Weighted cluster bounds for the Hubbard model on a two-dimensional net with hexagons, 8-rings and four sites per cell at n = 3/8

Spin-½ electrons move on an infinite two-dimensional lattice with sites A, B, C and D in each cell. Each cell's bonds, with the far end's cell offset in brackets, are of three types:
  α: A–B, A–D
  β: C–D, B–C(1,1)
  γ: B–D(1,0), D–B(1,0)
Coordination numbers are 2 for A and C, and 4 for B and D.

  H = −Σ_bonds t T_ij + Σ_sites U d_i,

with T_ij = Σ_σ (c†_iσ c_jσ + h.c.), n_i = n_i↑ + n_i↓ and d_i = n_i↑ n_i↓. Here t = 1 and U = 8. There are n = 3/8 electrons per site, or 3/2 per cell, and e is the ground-state energy per site. How well do clusters of 2 to 8 sites, and stars, bound e from below?

Bounds are rounded outwards (lower ones down, upper ones up), and levels are rounded down unless marked “about”. Unless stated otherwise, gaps and percentages come from the printed numbers.

Single bonds. Sharing each site's terms equally among its bonds writes H − μ Σ n_i, with μ = −2.8, as a sum of two-site operators h.
  α, 2 per cell (1 = A, 2 = B): h = −T_12 + 4 d_1 + 2 d_2 + 1.4 n_1 + 0.7 n_2. With N = 0 to 4 electrons the lowest levels are 0, 1.05 − 0.05√449 ≥ −0.0095, 0.9440, 6.15 − 0.05√1129 ≥ 4.4699 and 10.2.
  β, 2 per cell (1 = C, 2 = D): the same h as α.
  γ, 2 per cell (1 = B, 2 = D): h = −T_12 + 2(d_1 + d_2) + 0.7(n_1 + n_2). The levels are 0, −0.3, 2.4 − √5 ≥ 0.1639, 3.1 and 6.8.
A cell has ⟨Σ n_i⟩ = 1.5, so e ≥ [2 × (−0.0095) + 2 × (−0.0095) + 2 × (−0.3) − 2.8 × 1.5]/4 = −1.2095.

Stars. Give each site its own terms, with μ = −0.8, and half of each of its bonds. Its neighbours then enter through a single orbital 2, with hopping ½√(Σt²).
  A: Σt² = 2 × 1², so h = −√0.5 T_12 + 8 d_1 + 0.8 n_1, with lowest levels 0, 0.4 − 0.1√66 ≥ −0.4125, −0.7085, 5.2 − 0.1√1986 ≥ 0.7435 and 9.6 for N = 0 to 4.
  B and D: Σt² = 4 × 1², so h = −T_12 + 8 d_1 + 0.8 n_1, with lowest levels 0, 0.4 − 0.2√29 ≥ −0.6771, −1.1403, 5.2 − 0.2√509 ≥ 0.6877 and 9.6 for N = 0 to 4.
  C: Σt² = 2 × 1², so h = −√0.5 T_12 + 8 d_1 + 0.8 n_1, with lowest levels 0, 0.4 − 0.1√66 ≥ −0.4125, −0.7085, 5.2 − 0.1√1986 ≥ 0.7435 and 9.6 for N = 0 to 4.
So e ≥ [−0.7085 + 2 × (−1.1403) − 0.7085 − 0.8 × 1.5]/4 = −1.2244.

Upper bounds come from trial states. Uncorrelated sites, filled at random so as to minimize just the on-site terms, have energy 0. A Hartree–Fock state (local spins up to 0.22, a net spin of 0.19 per site) gives e ≤ −0.6938. Separate strips holding 8/9 of the bonds, in matrix-product states of bond dimension 120, give e ≤ −0.7205. A gap is the distance from a lower bound to −0.7205, relative to the energy 0.7205 gained over the uncorrelated sites.

Anderson's clusters. Averaging a ground state over the lattice's symmetries keeps its energy and gives equivalent terms equal means. The equivalent sites are B ~ D. So if a cluster operator h has the same total coefficient, for each type of term, as one cell of H − μ Σ n_i, then 4e − 1.5μ = ⟨h⟩, which is at least the lowest level λ of h over all sectors of particle number and Sᶻ. Each bound has its own best μ, and a cluster's means refer to a mixture of the lowest states of h with the right density. Several clusters (I, II, …) may share h, and then their λ add. In equal sharing, each of them counts once for every symmetric copy that it has per cell. The table gives the lower bound on e when each total is shared equally, and when the shares are optimized. Sites are named by position, so B10 is site B of cell (1,0).
row | sites | shape | bonds | largest sector | equal weights | optimized | gap | seconds
(a) | A00 B00 C11; A00 B00 D10 | path; path | 1α 1β; 1α 1γ | 9 | −1.1666 | −1.1347 | 57% | <0.1
(b) | A00 B00 D10 C11 | star | 1α 1β 1γ | 36 | −1.1045 | −1.0508 | 46% | <0.1
(c) | A00 B00 C00 D00 D10 | path | 2α 1β 1γ | 100 | −1.1274 | −1.1131 | 54% | 0.1
(d) | B00 A10 C10 D10 B20 | star | 1α 1β 2γ | 100 | −1.2128 | −1.0401 | 44% | <0.1
(e) | A00 B00 C00 D00 A10 D10 | path | 3α 1β 1γ | 400 | −1.1065 | −1.0914 | 51% | 0.2
(f) | B00 A10 B10 C10 D10 B20 | tree | 2α 1β 2γ | 400 | −1.1421 | −0.9893 | 37% | 0.2
(g) | A00 B00 C00 D00 A10 B10 D10 | 6-ring, one dangling site | 4α 1β 2γ | 1225 | −1.0563 | −1.0004 | 39% | 1
(h) | B00 B01 A11 B11 C11 D11 B21 | tree | 2α 2β 2γ | 1225 | −1.0500 | −0.9454 | 31% | 0.9
(i) | A00 B00 C00 D00 A10 B10 C10 D10 | 6-ring, two dangling sites | 4α 2β 2γ | 4900 | −1.0087 | −0.9921 | 38% | 8
With equal weights (c), (d), (e) and (f) each lose to some smaller cluster. Optimized, (f) with 6 sites beats every equal-weight row. At equal size, optimized (h) beats (g) despite having fewer bonds.

Number the sites as listed, from 1. Row (a) has bonds α 12, β 23 in I and α 12, γ 23 in II. Its optimized weights, at μ = −1.61, round to
  h on I = −0.4 T_12 − 2 T_23 + 1.54 d_1 + 0.6 d_2 + 8 d_3 + 0.23 n_1 + 1.62 n_2 + 1.61 n_3.
  h on II = −1.6 T_12 − 2 T_23 + 6.46 d_1 + 9.18 d_2 + 6.22 d_3 + 1.38 n_1 + 1.2 n_2 + 0.4 n_3.
With 0, 1, 2, … electrons the lowest levels are about 0.00, −0.498, −0.502, 0.39, 2.23, 6.94, 17.06 on I; 0.00, −1.626, −1.622, 0.71, 7.13, 16.02, 27.82 on II. The proved minima give e ≥ [−0.5022 − 1.6260 − 1.61 × 1.5]/4 = −1.1358. A separate certificate, not shown, has less rounded coefficients, and its own minima over all particle numbers give −1.1347.

Row (d) has bonds α 24, β 34, γ 14 45. Its optimized weights, at μ = −2.17, round to
  h = −2 T_24 − 2 T_34 − 2(T_14 + T_45)/2 + 8 d_2 + 4.03(d_1 + d_5)/2 + 11.97 d_4 + 8 d_3 + 2.17 n_2 + 1.39(n_1 + n_5)/2 + 2.95 n_4 + 2.17 n_3.
The levels are about 0.00, −0.904, −0.905, 0.06, 1.85, 4.50, 7.15, 11.67, 21.01, 33.00, 49.36. The proved minimum gives e ≥ [−0.9052 − 2.17 × 1.5]/4 ≥ −1.0401.

Row (f) has bonds α 23 25, β 45, γ 15 56. Its optimized weights, at μ = −1.34, round to
  h = −0.72 T_23 − 1.28 T_25 − 2 T_45 − 2(T_15 + T_56)/2 + 8 d_2 + 4.34(d_1 + d_6)/2 + 0.33 d_3 + 11.33 d_5 + 8 d_4 + 1.34 n_2 + 0.3(n_1 + n_6)/2 + 0.22 n_3 + 2.16 n_5 + 1.34 n_4.
The levels are about 0.00, −1.35, −1.948, −1.947, −1.73, −1.21, 0.33, 2.53, 4.76, 8.53, 17.31, 28.02, 42.72. The proved minimum gives e ≥ [−1.9476 − 1.34 × 1.5]/4 = −0.9894. A separate certificate with less rounded coefficients gives −0.9893.

Row (h) has bonds α 34 36, β 15 56, γ 26 67. In its certificate, at μ = −1.18, h is the sum over rows of the coefficient times the average of the operators.
operators | equal share | mean at equal shares (uncertified) | optimized coefficient, rounded
T_ij on α bonds, total −2:
  T_34 | 1/2 | 0.63 | −0.65
  T_36 | 1/2 | 0.73 | −1.35
T_ij on β bonds, total −2:
  T_15 | 1/2 | 0.63 | −0.65
  T_56 | 1/2 | 0.73 | −1.35
d_i on B and D, total 16:
  d_1 | 1/5 | 0.001 | 0.11
  d_2, d_7 | 2/5 | 0.01 | 4.83
  d_4 | 1/5 | 0.001 | 0.1
  d_6 | 1/5 | 0.09 | 10.96
n_i on B and D, total 2.36:
  n_1 | 1/5 | 0.39 | 0.27
  n_2, n_7 | 2/5 | 0.32 | 0.08
  n_4 | 1/5 | 0.39 | 0.28
  n_6 | 1/5 | 0.74 | 1.73
The terms that leave no choice add −2(T_26 + T_67)/2 + 8 d_3 + 8 d_5 + 1.18 n_3 + 1.18 n_5.
The levels are about 0.00, −1.34, −2.011, −2.012, −1.95, −1.82, −1.66, −0.97, 0.66, 2.81, 5.13, 8.96, 17.57, 27.76, 41.44. The proved minimum gives e ≥ [−2.0118 − 1.18 × 1.5]/4 ≥ −0.9455. A separate certificate with less rounded coefficients gives −0.9454. Equal weights let ⟨n_6⟩ exceed ⟨n_2⟩ by 0.42, and the optimum brings both to about 0.45.

Reweighting (h) gains 0.1046, or 32% of its gap at equal weights. By the unrounded bounds of separate runs, reweighting only d_i gives 61% of that gain, only n_i gives 59% and only T_ij gives 3%. Reweighting all but d_i gives 69%, all but n_i gives 67% and all but T_ij gives 85%.

The gap 0.2249 of (h) splits among the terms of H by the difference of their uncertified means:
term | coefficient per site | mean in the bound | in the best trial state | part of the gap
T_ij on α bonds | −0.5 | 0.5974 | 0.5530 | 0.022
T_ij on β bonds | −0.5 | 0.5975 | 0.5627 | 0.017
T_ij on γ bonds | −0.5 | 0.8219 | 0.4069 | 0.208
d_i on A | 2 | 0.0026 | 0.0020 | −0.001
d_i on B and D | 4 | 0.0132 | 0.0081 | −0.020
d_i on C | 2 | 0.0026 | 0.0023 | −0.001

Result: −0.9454 ≤ e ≤ −0.7205, a gap of 31%. The lower bound comes from the separate certificate for row (h). The best mean-field energy found, −0.6938, is too high by 0.0267 to 0.2516.